Zero-point energy of singlet SiI₂ with the exact kinetic energy

In singlet SiI₂, let ρ₁ and ρ₂ be the vectors from the central Si to the two I atoms, in units of 2.503 Å, and θ the angle between them. Put uᵢ = 1/|ρᵢ|, zᵢ = 1 − uᵢ and d = cos θ + 0.243. With the commonest isotopes and the centre of mass removed, in cm⁻¹,

H = −0.0212(∇₁² + ∇₂²) − (0.3101∇₁ + 0.3101∇₂)² + V₁ + V₂ + 0.0212(u₁² + u₂²)(506000d² + 158000d³) + W,
Vᵢ = 223000zᵢ² − 301000zᵢ³ + 10000000zᵢ⁶,
W = 60000z₁z₂ − 7000(z₁u₁d + z₂u₂d).

The potential was fitted to B3LYP/def2-TZVPP gradients near equilibrium, except for the sixth powers, which were added to keep each Vᵢ above most of its quadratic term. The rounded numbers define H. Bound the lowest of its levels E₀ ≤ E₁ ≤ … with zero angular momentum and no exchange symmetry imposed. All claims are about this model, not about experiment.

Bounds, including any figure marked "at least", are rounded outwards (lower ones down, upper ones up), and the coefficients of inequalities in the safe direction. Gaps and percentages come from the printed bounds.

Three steps lead to a solvable operator below H. The term with the sum of gradients is the central Si atom's kinetic energy, which is nonnegative and is dropped. By Sturm's theorem Vᵢ ≥ 178000zᵢ². And completing squares, 60000z₁z₂ ≥ −30000(z₁² + z₂²) and −7000zᵢuᵢd ≥ −6970zᵢ² − 83000·0.0212uᵢ²d².

At zero angular momentum ψ depends only on the lengths ρᵢ and on c = cos θ, and on ρ₁ρ₂ψ each −∇ᵢ² acts as −∂²/∂ρᵢ² + uᵢ²L², with L² = −∂_c(1 − c²)∂_c. What is left therefore separates, since both bonds see the same angular operator L² + 423000d² + 158000d³. Its lowest levels λ are at least 629.97, 1889.8 and 3147.66, as found in Legendre polynomials with the potential among high degrees replaced by its minimum.

Each bond is then a Kratzer problem k(−∂²/∂ρ² + λu²) + Dz², with levels D(1 − g/n²) for g = D/k and n = v + ½ + √(g + λ + ¼), v = 0, 1, …. For Si–I, k = 0.0212 and D = 178000 − 30000 − 6970 = 141030, so g ≈ 6652360 and the lowest has n − √g ≈ 0.622170 and an energy of at least 68.01. Adding the two bonds' energies at the same λ, for quanta (v₁, v₂, angular), gives E₀ ≥ 136.02 from (0, 0, 0), E₁ ≥ 189.38 from (0, 0, 1), E₂ ≥ 242.64 from (0, 0, 2) and E₃ ≥ 245.24 from (0, 1, 0) (1.2 s).

That bound on E₀ is 232 under the best upper bound below, or 63% of E₀. In the best trial state below (uncertified), the central atom's kinetic energy accounts for 138 of it, the lowered stretching curves for 32 and the cross terms for 25; the other 37 is gained by relaxing the state.

Temple's inequality needs a bound on E₁ above E₀ ≈ 368.5, and 189.38 is below it. Call the separable operator H₀. The levels of H₀ + t(H − H₀) rise with t, so a lower bound at one t holds at all larger t, and for H. If at some t a level's Ritz value is under the known bound on the next, Lehmann's method bounds that level and all lower ones from below. Starting from the separable state (0, 0, 8), with 520 functions (32 s):

t | known | Ritz value of the level beneath, at this t | new bounds
0.02 | E₄₀ ≥ 560.04 | 545.7 | E₃₉ ≥ 545.4, E₃₀ ≥ 532.9
0.04 | E₃₀ ≥ 532.9 | 514.7 | E₂₉ ≥ 514.6, E₂₀ ≥ 498.2
0.08 | E₂₀ ≥ 498.2 | 490.7 | E₁₉ ≥ 490.6, E₁₄ ≥ 470.4
0.12 | E₁₄ ≥ 470.4 | 462.4 | E₁₃ ≥ 462.4, E₈ ≥ 431
0.18 | E₈ ≥ 431 | 417.4 | E₇ ≥ 417.4, E₆ ≥ 409.8
0.22 | E₆ ≥ 409.8 | 406.8 | E₅ ≥ 406.7
0.28 | E₅ ≥ 406.7 | 399.5 | E₄ ≥ 399.4, E₃ ≥ 391.1
0.38 | E₃ ≥ 391.1 | 385.5 | E₂ ≥ 385.4
0.66 | E₂ ≥ 385.4 | 378.5 | E₁ ≥ 378.4

Now take ρ₁^1379.2 exp(−1378ρ₁) ρ₂^1379.2 exp(−1378ρ₂) (1 − cos θ)^167(1 + cos θ)^101 times a polynomial in ρ₁, ρ₂ and cos θ. All integrals are rational multiples of its norm (4.2 s). The Ritz energy ε is an upper bound, and with E₁ ≥ 378.4 and the variance σ², Temple's lower bound is ε − σ²/(378.4 − ε), provided that the denominator is positive.

degree | functions | ε | σ² | Temple's bound | gap/E₀
0 | 1 | 398.4 | 10760 | no bound | –
2 | 10 | 373.9 | 2721 | below 0 | –
4 | 35 | 369.59 | 794.9 | 279.36 | 24%
6 | 84 | 368.68 | 220.5 | 345.99 | 6.2%
8 | 165 | 368.49 | 56.57 | 362.77 | 1.6%
10 | 286 | 368.45 | 13.65 | 367.07 | 0.37%

So 367.07 ≤ E₀ ≤ 368.45 for singlet SiI₂. The harmonic frequencies of this H are 329.610, 325.305 and 83.425, and half their sum, 369.17, is too high by at least 0.72. The best state has ⟨zᵢ⟩ = 0.00137 and ⟨d⟩ = −6.9×10⁻⁵, uncertified.

Gaps and ratios use the printed bounds unless stated. Intermediate decimals and uncertified values are each rounded from full precision. The final lower bound is the row of degree 10.